Temple and Lehmann bounds for a Coulomb potential with an exponential well in the d wave

In the continuum in three dimensions, H = −½∇² + V(r) in atomic units, with V(r) = −1/r − 8e^(−0.25r). Bound the lowest level E with ℓ = 2, using N-term polynomials in r times r³ e^(−1.75r) or in r² times r³ e^(−0.4r²) as reduced radial functions. Errors are relative to the binding energy.

Bounds are rounded outwards (lower ones down, upper ones up), and Temple's parameter ρ is rounded down. Errors and the gap come from the printed numbers.

Temple's bound, E ≥ ⟨H⟩ − σ²/(ρ − ⟨H⟩) with σ² = ⟨H²⟩ − ⟨H⟩², follows from (H − E)(H − ρ) ≥ 0. It needs a ρ above ⟨H⟩ and no higher than the rest of this sector's spectrum. Interval arithmetic shows V + 3/r² ≥ −1.7913 + 0.20658688/sinh²(0.32r) − 4.87438848 sech²(0.32r). That Pöschl–Teller potential, a constant plus ½[α²s(s − 1)/sinh²(αr) − α²b(b + 1) sech²(αr)] with α = 0.32, s = 2.57 and b = 9.27, adds ½[−α²(b − s − 2n)²] to that constant for n nodes. It therefore has its second level at −1.7913 + ½[−(0.32·4.7)²] ≈ −2.922, so take ρ = −2.93. For reference, node counting gives −4.03902416 < E < −4.03902415. The tables give the N-term Ritz upper bound, that state's variance and Temple bound, and Lehmann's lower bound. Brackets give errors from the middle of the node count's interval.

For u = r³ e^(−1.75r), Hu/u = 4.25/r − 1.53125 − 8e^(−0.25r). ⟨1/r⟩ = 7/12 ≈ 0.5833333 and ⟨e^(−0.25r)⟩ = 105413504/170859375 ≈ 0.6169606, so ⟨H⟩ ≈ −3.987768. The square is 18.0625/r² − 13.015625/r + 2.3447265625 − 68e^(−0.25r)/r + 24.5e^(−0.25r) + 64e^(−0.5r), so ⟨H²⟩ ≈ 7.375521 − 7.592448 + 2.344727 − 26.220826 + 15.115535 + 25.132538 ≈ 16.15505 and σ² ≈ 0.2528. Temple subtracts 0.2528/1.058 ≈ 0.2389.
With u normalized and ru added, the matrices of 1, H and H² are S ≈ [[1, 2], [2, 4.57143]], H ≈ [[−3.98777, −8.02578], [−8.02578, −17.655]] and G ≈ [[16.155, 32.2038], [32.2038, 69.0433]]. From the unrounded entries, Ritz's equation is λ² + 6.61794λ + 10.4841 ≈ 0. Lehmann's bound, the best Temple bound in the span, is the root below ρ of det(G − ρH − λ(H − ρS)), here λ² + 1.47098λ − 10.4668 ≈ 0.
N | Ritz | its σ² | its Temple bound | Lehmann
1 | −3.987 (1.3%) | 0.253 | −4.23 (4.7%) | −4.23 (4.7%)
2 | −3.991 (1.2%) | 0.195 | −4.18 (3.5%) | −4.054 (0.37%)
3 | −4.0341 (0.12%) | 0.0135 | −4.0464 (0.18%) | −4.0419 (0.071%)
4 | −4.03813 (0.022%) | 0.0123 | −4.050 (0.27%) | −4.0419 (0.071%)
6 | −4.038947 (0.0019%) | 0.000448 | −4.03936 (0.0083%) | −4.03920 (0.0044%)
8 | −4.0390186 (0.00014%) | 0.000123 | −4.03913 (0.0026%) | −4.039067 (0.0011%)
At N = 8 (80 ms), the Ritz state's innermost 1% of probability carries 80% of σ², and its outermost 1% carries 5%. The node count's ρ = −2.89 would take Lehmann's bound to −4.039050 (0.00064%).

For u = r³ e^(−0.4r²), Hu/u = −1/r + 2.8 − 0.32r² − 8e^(−0.25r). ⟨1/r⟩ = 32√5/(75√π) ≈ 0.5382683, ⟨r²⟩ = 35/8 = 4.375 and ⟨e^(−0.25r)⟩ ≈ 0.6093538, so ⟨H⟩ ≈ −4.013099. The square is 1/r² − 5.6/r + 7.84 + 0.64r − 1.792r² + 0.1024r⁴ + 16e^(−0.25r)/r − 44.8e^(−0.25r) + 5.12r²e^(−0.25r) + 64e^(−0.5r), so ⟨H²⟩ ≈ 0.32000 − 3.01430 + 7.84000 + 1.29184 − 7.84000 + 2.52000 + 5.46264 − 27.29905 + 12.70145 + 24.19670 ≈ 16.17928 and σ² ≈ 0.07432. Temple subtracts 0.07432/1.083 ≈ 0.06862.
Adding r²u gives S ≈ [[1, 4.375], [4.375, 24.6094]], H ≈ [[−4.0131, −17.4895], [−17.4895, −91.2884]] and G ≈ [[16.1793, 70.3176], [70.3176, 348.222]]. From the unrounded entries, Ritz's equation is λ² + 6.76845λ + 11.0567 ≈ 0. Lehmann's is λ² + 5.68866λ + 6.55917 ≈ 0.
N | Ritz | its σ² | its Temple bound | Lehmann
1 | −4.013 (0.64%) | 0.0743 | −4.082 (1.1%) | −4.082 (1.1%)
2 | −4.013 (0.64%) | 0.0737 | −4.082 (1.1%) | −4.082 (1.1%)
3 | −4.0354 (0.090%) | 0.0214 | −4.055 (0.40%) | −4.050 (0.27%)
4 | −4.0364 (0.065%) | 0.0166 | −4.052 (0.32%) | −4.050 (0.27%)
6 | −4.03846 (0.014%) | 0.00588 | −4.0438 (0.12%) | −4.0431 (0.10%)
8 | −4.03883 (0.0048%) | 0.00276 | −4.0414 (0.059%) | −4.0411 (0.051%)
At N = 8 (2.1 s), the Ritz state's innermost 1% of probability carries 62% of σ², and its outermost 1% carries 6%.

With ρ = −2.93, the tables give at best −4.039067 ≤ E ≤ −4.0390186, a gap of 0.0012%.